Is there a gap in a qutrit chain with the moves 10 ↔ 22 and 12 ↔ 20?

Each site of an infinite chain has the states |0⟩, |1⟩, |2⟩, and H = Σhᵢ, where hᵢ acts on 2 consecutive sites as P₁ + P₂ + P₃, with orthogonal projectors on
P₁: |10⟩ − |22⟩
P₂: |12⟩ − 2|20⟩
P₃: |21⟩
Bound Δ, the infimum of the positive spectrum over all finite defects and domain walls between zero-energy states.

All bounds are rounded outwards (lower ones down, upper ones up). The percentage width comes from the printed bounds, as does the percentage after “at least”, which is rounded down.

Up to period 3, the repeating patterns on which no term acts are 0 and 1.

Upper bounds. H maps a finite defect in such patterns only to other shapes and positions of it, and any positive level among these is at least Δ (z is the Bloch phase per step, tried at ±1). A search of hundreds of defects for low levels gave these examples:
- …000 2 111… cannot move. On it H = 1.
- …000 10 111… and …000 22 111… form a closed class, which stays in place. On it 2H = [[1,−1], [−1,3]]. Here the lowest level is (2 − √2)/2 ≤ 0.2929.
- …111 2 000… only hops, in steps of 1. On it 5H = 5 − 2z − 2z⁻¹. At z = 1 this is 1/5.

On 3 sites, h₁+h₂ splits the strings on which it acts into connected classes:
010 022 (and 1 more with this spectrum): [[1,−1], [−1,1]]/2, eigenvalues 0, 1
021 (and 1 more with this spectrum): 1
100 212 220: [[5,0,−5], [0,12,−4], [−5,−4,13]]/10, characteristic polynomial (x − 1)(5x² − 10x + 2), eigenvalues (5 − √15)/5, 1, (5 + √15)/5
101 221: [[1,−1], [−1,3]]/2, characteristic polynomial 2x² − 4x + 1, eigenvalues (2 − √2)/2, (2 + √2)/2
102 210 222: [[1,0,−1], [0,3,−1], [−1,−1,2]]/2, characteristic polynomial (x − 1)(4x² − 8x + 1), eigenvalues (2 − √3)/2, 1, (2 + √3)/2
110 122 202: [[5,−5,0], [−5,7,−4], [0,−4,8]]/10, characteristic polynomial x(10x² − 20x + 9), eigenvalues 0, (10 − √10)/10, (10 + √10)/10
112 120 200: [[1,−2,0], [−2,5,−2], [0,−2,4]]/5, eigenvalues 0, 3/5, 7/5
121 201: [[6,−2], [−2,4]]/5, characteristic polynomial 5x² − 10x + 4, eigenvalues (5 − √5)/5, (5 + √5)/5

A short certificate, checked exactly, is M = 0.58{h₁,h₂} + 0.3{h₂,h₃} + 0.12{h₃,h₄} + 0.8{h₁,h₃} + 0.2{h₂,h₄} + {h₁,h₄} + ΣᵢΣ_P aᵢ(P) Pᵢ ≥ 0, where h = ΣP:
projector | a₁, a₂, a₃, a₄ | 1 − Σa
P₁ | 0.43, 0.25, 0.15, 0.06 | 0.11
P₂ | 0.15, 0.47, 0.2, 0.07 | 0.11
P₃ | 0.1, 0.45, 0.25, 0.09 | 0.11
The anticommutators have total weight 1 at each distance up to 3, as in H², and farther terms commute and have products ≥ 0. So the translates of M add up to at most H² − 0.11H, and Δ ≥ 0.11.

Lower bounds. Let εₘ be the least nonzero level of m consecutive terms with open ends. Terms more than 1 apart commute, so their products are ≥ 0, and ‖h‖ ≤ 1. Squaring the block and adding its translates, as Knabe did, then gives Δ ≥ (mεₘ − 1)/(m − 1), which no length below makes positive. Gosset and Mozgunov's weights j(m + 1 − j) on the terms give (75/77)(ε₈ − 1/15) at m = 8. More flexibly, a semidefinite program makes Σᵢⱼhᵢhⱼ/(m − |i − j|) − γΣhᵢ/m + Y⊗1 − 1⊗Y ≥ 0 on the block, where Y acts on the excited states of m − 1 terms, within each class of strings that they connect. Over all translates Y cancels and only distant products are missing, so H² ≥ γH and Δ ≥ γ.
m | largest matrix | εₘ ≥ | in the class of | Gosset–Mozgunov | unknowns in Y | γ | seconds
2 | 3 | 0.1339 | 102 | none | 3 | fails (≈ −0.61) | 0.02
3 | 5 | 0.1282 | 1102 | none | 28 | 0.199999 | 0.1
4 | 8 | 0.1244 | 11102 | none | – | not run | 0.3
5 | 13 | 0.1229 | 111102 | none | – | not run | 0.1
6 | 21 | 0.1223 | 1111102 | 0.0157 | – | not run | 0.3
7 | 34 | 0.1220 | 11111102 | 0.0386 | – | not run | 0.7
8 | 55 | 0.1219 | 111111102 | 0.0537 | – | not run | 2

What mattered at m = 3. Each version of that inequality is limited by a worst block state (uncertified), whose products at distance 0, 1, … add up to about the best γ, in units of its energy. With Y = 0 it has ≈0, 50, 50% of its energy on successive terms, whereas Y forces equal shares.
version | % of its energy in the leading parts of h | products by distance | γ
Y = 0 | P₁: 67, P₃: 33 | 1.000, −1.299, ≈0 | none
no products beyond distance 1 | P₂: 50, P₃: 31, P₁: 19 | 1.000, −1.111 | none
full | P₂: 100 | 1.000, −0.800, ≈0 | 0.199999

So 0.199999 ≤ Δ ≤ 1/5, a width of under 0.001% of the upper bound. The level ε₈ ≤ 0.1220, with ≈0, <1, <1, 1, 2, 6, 51, 40% of its energy on successive terms, lies at least 38% below Δ: the ends put it inside the bulk gap.